Rydberg blockade on a line of 19, at detuning Δ = 4

19 atoms are numbered along a line, and neighbours are blockaded. No such pair may be doubly excited. In units of half the Rabi frequency, H = −Σ σˣᵢ − Δk on the allowed configurations, where k counts excited atoms and Δ = 4. Bound the lowest energy E₀.

Bounds, including those on Hψ/ψ, ⟨k⟩ and the cliques' levels, are rounded outwards (lower ones down, upper ones up). Widths come from the printed bounds.

Keeping the blockade only inside the cliques {1,2}, {3,4}, {5,6}, {7,8}, {9,10}, {11}, {12,13}, {14,15}, {16,17}, {18,19} enlarges the space, which can only lower the energy. Each clique is then a superatom whose drive grows as √size, with lowest level −(4 + √(16 + 4×2))/2 > −4.45 and −(4 + √(16 + 4×1))/2 > −4.237, so E₀ ≥ −9×4.45 − 4.237 = −44.287.

Off-diagonal elements are ≤ 0, so E₀ ≥ min Hψ/ψ for any ψ > 0 (Barta). The N(k) configurations with k excitations leave at most F(k) atoms free to be excited. Take ψ = 2.3ᵏ. Then Hψ/ψ (last column) is lowest for an excited set that leaves the most free:
k | N | such a set | its free atoms | F | −k/2.3 − 4k − 2.3F ≥
0 | 1 | {} | {1…19} | 19 | −43.7
1 | 19 | {1} | {3…19} | 17 | −43.54
2 | 153 | {1,3} | {5…19} | 15 | −43.37
3 | 680 | {1,3,5} | {7…19} | 13 | −43.21
4 | 1820 | {1,3,5,7} | {9…19} | 11 | −43.04
5 | 3003 | {1,3,5,7,9} | {11…19} | 9 | −42.88
6 | 3003 | {1,3,5,7,9,11} | {13…19} | 7 | −42.71
7 | 1716 | {1,3,5,7,9,11,13} | {15…19} | 5 | −42.55
8 | 495 | {1,3,5,7,9,11,13,15} | {17,18,19} | 3 | −42.38
9 | 55 | {1,3,5,7,9,11,13,15,17} | {19} | 1 | −42.22
10 | 1 | {1,3,5,7,9,11,13,15,17,19} | {} | 0 | −44.35
So this ψ gives E₀ ≥ −44.35. From above, ψ = 19ᵏ weights the rows by N×361ᵏ, mostly k = 9 (13.2%) and k = 10 (86.5%). The unrounded weights give ⟨k⟩ ≥ 9.861, so E₀ ≤ −(4 + 2/19)⟨k⟩ ≤ −40.48.

Now let ψ be any function of k. Barta gives E₀ ≥ −42.95 if every ratio r(k) = ψ(k+1)/ψ(k) has F(k)r(k) ≤ 42.95 − 4k − k/r(k−1). Rounding each down:
  r(0) = 42.95/19 → 2.26
  r(1) = (42.95 − 4 − 1/2.26)/17 → 2.265
  r(2) = (42.95 − 8 − 2/2.265)/15 → 2.271
  r(3) = (42.95 − 12 − 3/2.271)/13 → 2.279
  r(4) = (42.95 − 16 − 4/2.279)/11 → 2.29
  r(5) = (42.95 − 20 − 5/2.29)/9 → 2.307
  r(6) = (42.95 − 24 − 6/2.307)/7 → 2.335
  r(7) = (42.95 − 28 − 7/2.335)/5 → 2.39
  r(8) = (42.95 − 32 − 8/2.39)/3 → 2.534
  r(9) = (42.95 − 36 − 9/2.534)/1 → 3.398
and finally 42.95 − 40 − 10/3.398 ≈ 0.0071 ≥ 0. This is a tridiagonal eigenproblem with squared off-diagonals (k+1)F(k) = 19, 34, 45, 52, 55, 54, 49, 40, 27, 10. Rayleigh's upper bound replaces F(k) by its mean (k+1)N(k+1)/N(k), giving 19, 2²×153/19 ≈ 32.2, 3²×680/153 ≈ 40.0, 4²×1820/680 ≈ 42.8, 5²×3003/1820 ≈ 41.3, 6²×3003/3003 ≈ 36.0, 7²×1716/3003 ≈ 28.0, 8²×495/1716 ≈ 18.5, 9²×55/495 ≈ 9.00, 10²×1/55 ≈ 1.82.

Or each excited atom brings its own factor:
atoms | neighbours | factor | true occupation ≈
1, 19 | 1: {2} | 3.18 | 0.95
2, 18 | 2: {1,3} | 1.26 | 0.0002
3, 17 | 3: {2,4} | 3.18 | 0.95
4, 16 | 4: {3,5} | 1.26 | 0.0002
5, 15 | 5: {4,6} | 3.18 | 0.95
6, 14 | 6: {5,7} | 1.26 | 0.0002
7, 13 | 7: {6,8} | 3.18 | 0.95
8, 12 | 8: {7,9} | 1.26 | 0.0002
9, 11 | 9: {8,10} | 3.18 | 0.95
10 | 10: {9,11} | 1.26 | 0.0002
Of the 10,946 configurations, none is worse than the first of these three:
  {1,3,5,7,9,11,13,15,17,19} excited, none free: −40 − 10/3.18 ≥ −43.145
  {2,4,6,8,10,12,14,16,18} excited, none free: −36 − 9/1.26 ≥ −43.143
  none excited, all free: −10×3.18 − 9×1.26 ≥ −43.140
So E₀ ≥ −43.145, against −44.35 with one factor.

Barta's and Rayleigh's bounds, each optimized separately, with parameters counted after symmetry and widths relative to the 2.3665 that driving provably gains below −40:
  ψ(k), from the two tridiagonal eigenvalues (10 parameters): [−42.9467, −40.5607], 101%
  a factor per excited atom (10 parameters): [−43.1441, −42.3663], 33%
  × a function of k (19 parameters): [−42.5763, −42.3664], 8.9%
  × a factor per free atom (28 parameters, 0.5 s): [−42.3702, −42.3665], 0.16%
  eigenvector (all 10,946 configurations): [−42.3666, −42.3665]

Eigenvectors also give E₀ ≥ −40.0077 at Δ = 3.75 and −44.7399 at 4.25. By concavity in Δ, the ground state's ⟨k⟩ lies between 4(42.3665 − 40.0077) = 9.4352 and 4(44.7399 − 42.3665) = 9.4936. So a measurement finds the one maximum independent set with probability ≥ ⟨k⟩ − 9 ≥ 0.4352 (numerically 0.58).